Zero-point energy of ²⁸Si³¹P⁻ from local energies

The ¹Σ⁺ state of ²⁸Si³¹P⁻, not rotating, is modelled in cm⁻¹ on the whole line by

H = −2.58 d²/dx² + V, V = 43620y² + 700y³ + 900y⁴, y = 1 − e⁻ˣ < 1.

Here x = 1.5(r − 2.024) for a bond length r in Å, and the reduced mass 14.7 u gives the kinetic coefficient K = 2.58. V was fitted to CCSD(T)/def2-TZVPPD energies from 1.80 to 2.31 Å (rms error 1 cm⁻¹ about its unrounded minimum) and made to keep a single well outside that range; the rounded numbers define H.

Enclose the lowest eigenvalue E₀, and test the spectroscopic formulas for ²⁸Si³¹P⁻ against it. All claims are about this model, not about experiment.

Bounds, including any figure marked "at least", are rounded outwards (lower ones down, upper ones up). Slacks and percentages come from the printed numbers.

Expanding, V = 43620(x² − 0.984x³ + 0.5799x⁴ + …). Perturbation theory then gives levels Y₀₀ + ωₑ(v + ½) − ωₑxₑ(v + ½)², with ωₑ = 2√(2.58·43620) = 670.938447, ωₑxₑ = 2.439293 and Dunham's constant Y₀₀ = 0.014641.

A Morse curve D(y − η)² has levels (2v + 1)√(KD)(1 − η) − K(v + ½)². With D = 43493 and η = −4.2×10⁻⁵, V minus that curve is about −7.672×10⁻⁵ − 3.653y + 127y² + 700y³ + 900y⁴, which is at least −0.025 (lowest at y = 0.013). So

E₀ ≥ √(2.58·43493)·1.000042 − 2.58/4 − 0.025 ≥ 334.32.

For A = d/dx + W(y), H = K A†A + U with U = V − KW² + K(1 − y)dW/dy, so E₀ ≥ min U. A linear W repeats the Morse comparison. A term wy² in W would cancel the 700y³ at w ≈ 1.04, and keeps U bounded below for |w| < √(900/2.58) = 18.7. Take

W = −0.49198 + 130.033y + 1.042y²,
U ≈ 334.8607 − 0.004462y − 6.871y² + 0.849y³ + 897.2y⁴.

U has minima 334.8476 at y = −0.062 and 334.8474 at y = 0.062, so E₀ ≥ 334.847. That removes 95% of the Morse bound's slack. It is still 0.027 under the best upper bound below, 334.8739391. In an uncertified grid solution the discarded K⟨A†A⟩ accounts for under 10⁻⁵ cm⁻¹, and the rest is the mean of U above the bound.

From above, take φ = exp(−129.51x − 130e⁻ˣ). Integrating by parts, 260⟨yⁿ⁺¹⟩ = (0.98 − n)⟨yⁿ⟩ + n⟨yⁿ⁻¹⟩, so ⟨y⟩ = 0.003769, ⟨y²⟩ = 0.00384586391, ⟨y³⟩ = 1.391×10⁻⁵ and ⟨y⁴⟩ = 4.4267×10⁻⁵. The kinetic energy is 2.58·129.51/2, and

E₀ ≤ ⟨H⟩ ≈ 167.067900 + 167.756584 + 0.009735 + 0.039841, at most 334.87406.

The local energy Hφ/φ ≈ 334.781 − 6.708y + 18y² + 700y³ + 900y⁴ has variance σ² = 0.19232. Also V ≥ 43500(y + 0.0001)² − 1, which puts E₁ above 998.3. Temple's inequality, E₀ ≥ ⟨H⟩ − σ²/(E₁ − ⟨H⟩), then lowers ⟨H⟩ by 0.19232/(998.3 − 334.87406) ≈ 0.000290, to E₀ ≥ 334.87376.

Now multiply φ by a polynomial F(y). Any positive ψ gives Barta's bound E₀ ≥ min Hψ/ψ, which is the factorization with W = −ψ′/ψ; a linear program chooses F for it. Temple's bound uses the F of lowest energy (Ritz's). Each slack is the distance below 334.8739391, relative to the anharmonic shift |E₀ − ωₑ/2| = 0.595.

degree ≤ | Barta | slack | Temple | slack | Ritz (upper) | time
0 | 309.76 | 4220% | 334.87376 | 0.030% | 334.87406 | 200 ms
2 | 334.43 | 75% | 334.87376 | 0.030% | 334.874028 | 300 ms
4 | 334.826 | 8.1% | 334.8739387 | 6.7×10⁻⁵% | 334.8739392 | 400 ms
6 | 334.8729 | 0.17% | 334.8739390 | 1.7×10⁻⁵% | 334.8739391 | 600 ms
8 | 334.873916 | 0.0039% | 334.8739390 | 1.7×10⁻⁵% | 334.8739391 | 1.1 s

Barta's certificate for degree ≤ 6 is F = 1 + 0.0020616y − 0.01789y² − 0.35654y³ − 0.6048y⁴ − 0.425y⁵ + 0.403y⁶. Its local energy dips to 334.87292 at y = −0.122, 334.87292 at y = −0.010 and 334.87293 at y = 0.094, while φ has an rms width of 0.062 in y. Sturm's theorem shows that neither F nor (H − 334.8729)(Fφ)/φ has a root with y ≤ 1.

Barta's bound passes Temple's for φ alone at degree 8. For ²⁸Si³¹P⁻ the best enclosure is 334.8739390 ≤ E₀ ≤ 334.8739391 cm⁻¹. Hence ωₑ/2 = 335.469 is too high by at least 0.59, ωₑ/2 − ωₑxₑ/4 = 334.8594 is too low by at least 0.014 and ωₑ/2 − ωₑxₑ/4 + Y₀₀ = 334.874041 is too high by at least 0.00010.

Gaps and ratios use the printed bounds unless stated. Intermediate decimals and uncertified values are each rounded from full precision, but the tested formulas use the printed constants. The final lower bound is the table's at degree 6, and the worked certificates are lower rungs.